Young-diagram inequalities for an SU(3) strip with four sites and two squares per cell

For each n ∈ ℤ, the sites aₙ, bₙ, cₙ and dₙ have three states (colours), P swaps two sites, and

H = Σₙ [P(aₙ, bₙ) + 2 [P(aₙ, cₙ) + P(dₙ, aₙ₊₁) + P(bₙ, dₙ) + P(cₙ, bₙ₊₁)] + P(aₙ, aₙ₊₁)].

Bound the ground-state energy per cell, e, in exact rationals.

Bounds and percentage ranges are rounded outwards (lower ends down, upper ends up), but values after ≈ are rounded to the nearest. The gap and percentages come from the printed bounds.

Averaged over n, let x = ⟨P(aₙ, bₙ)⟩, y = ⟨P(aₙ, cₙ) + P(dₙ, aₙ₊₁)⟩/2, z = ⟨P(aₙ, aₙ₊₁)⟩ and u = ⟨P(bₙ, dₙ) + P(cₙ, bₙ₊₁)⟩/2, so that e = x + 4y + z + 4u. A block here is two groups of sites, with one coupling inside each and one between them. The sum P(A) of all swaps in a group equals Σ(column − row) over the boxes of its Young diagram, which has at most three rows and is written by row lengths. The swaps across are P(A; B) = P(A ∪ B) − P(A) − P(B), and α⊗β → γ gives the diagrams of A, B and A ∪ B. A block's lowest level, averaged over its images under the lattice's symmetries, is a linear inequality on the means, and a linear program combines these.

Single bonds give x ≥ −1, y ≥ −1, z ≥ −1 and u ≥ −1, so e ≥ −1 − 4 − 1 − 4 = −10. Such blocks of three gain nothing in x, y, z and u alone.

Blocks of four sites:
- P(a₁, d₁; b₁, a₂) is least for [11]⊗[2] → [211], at −2 + 1 − 1 = −2, tied with [2]⊗[11] → [211] and [2]⊗[2] → [22], so x + y + z + u ≥ −2 (the last optimum had −4).
Then e = (x + y + z + u) + 3y + 3u ≥ −2 − 3 − 3 = −8. An optimal point is x = 0, y = −1, z = 0, u = −1. Such blocks of five or six gain nothing in x, y, z and u alone.

Bring in the uncoupled p = ⟨P(aₙ, bₙ₊₁) + P(bₙ, aₙ₊₁)⟩/2, which must cancel in the end:
- P(a₁, d₁, b₂, c₂, a₃; a₂) is least for [32]⊗[1] → [321], at 0 − 2 = −2, tied with [41]⊗[1] → [411], so x + 2y + 2z ≥ −2.
- P(b₁, d₁, b₂, c₂, b₃; a₂) is least for [32]⊗[1] → [321], at 0 − 2 = −2, tied with [41]⊗[1] → [411], so x + 2y + 2p ≥ −2.
- P(a₁, c₁, a₂, d₂, a₃; b₂) is least for [32]⊗[1] → [321], at 0 − 2 = −2, tied with [41]⊗[1] → [411], so x + 2u + 2p ≥ −2.
- P(a₁, b₁, d₁, c₂, a₃; a₂) is least for [32]⊗[1] → [321], at 0 − 2 = −2, tied with [41]⊗[1] → [411], so 2y + 2z + p ≥ −2.
- 2P(b₁, a₂; d₁) − P(b₁, a₂) is least for [11]⊗[1] → [111], at 2(−3 + 1) − (−1) = −3, tied with [2]⊗[1] → [21], so 2y + 2u − p ≥ −3.
Then e = (5/14)(x + 2y + 2z) + (1/14)(x + 2y + 2p) + (4/7)(x + 2u + 2p) + (1/7)(2y + 2z + p) + (10/7)(2y + 2u − p) ≥ −5/7 − 1/7 − 8/7 − 2/7 − 30/7 = −46/7 ≈ −6.5714. An optimal point is x = −1/7, y = −11/14, z = −1/7, u = −11/14, p = −1/7.

All two-group blocks of up to six among nine consecutive sites (ordered a₁, b₁, c₁, d₁, a₂, …), with 21 unknowns, give e ≥ −6.4675 from 13 inequalities, a separate certificate that is not printed. The uncoupled p was picked with hindsight, by trying subsets of the means in this program's certificate.

From above, take products of antisymmetrized blocks. A swap is −1 inside one, and between blocks its mean is the chance of equal colours. Periods of 1, 2 and 3 cells were searched.
- Single sites, repeated every two cells: give colour 1 to a₁, d₁, b₂, c₂ and colour 2 to b₁, c₁, a₂, d₂. Then x = 0, y = 0, z = 0 and u = 0, so e ≤ 0.
- Pairs, repeated every two cells: antisymmetrize c₁b₂ in colours {1, 2}, d₁a₂ in colours {2, 3}, c₂b₃ in colours {1, 2} and d₂a₃ in colours {1, 3}. Then x = 1/4, y = (−2×1 + 2×1/4)/4 = −3/8, z = 1/4 and u = (2×1/4 − 2×1)/4 = −3/8, so e ≤ −5/2 = −2.5.
- Up to three sites, repeated every three cells: antisymmetrize a₁c₁b₂ in a singlet, b₁d₁a₂ in a singlet, c₂b₃d₃ in a singlet and d₂a₃c₃ in a singlet. Then x = 1/3, y = (−4×1 + 2×1/3)/6 = −5/9, z = 1/3 and u = (−4×1 + 2×1/3)/6 = −5/9, so e ≤ −34/9 ≈ −3.7778.

Numerically, weighted clusters of 9 sites certify e ≥ −5.808 (0.5 s for the best cluster tried), and a matrix-product state of bond dimension 32 certifies e ≤ −4.980 (7 s). The gap between the rational bounds −6.4675 (from all two-group blocks) and −34/9 is 2.69, about 32% of the best upper bound's depth below the infinite-temperature energy of 10/3. By the numerical bounds, the rational lower bound's own error is 24 to 56% of that gap.

The matrix-product state has x = 0.007, y = −0.593, z = 0.132, u = −0.687 and p = 0.223 (uncertified).

With coupling J on the y and u bonds, e = x + 2Jy + z + 2Ju. Keep to coupled pairs. Other blocks then matter too:
- P(a₁, b₂, a₃; a₂) is least for [21]⊗[1] → [211], at −2 − 0 = −2, so x + 2z ≥ −2.

J | optimal x, y, z, u | e ≥
0 to 1/2 | −1, 0, −1/2, −1/2 | −3/2 − J
1/2 to 4 | 0, −1, 0, −1 | −4J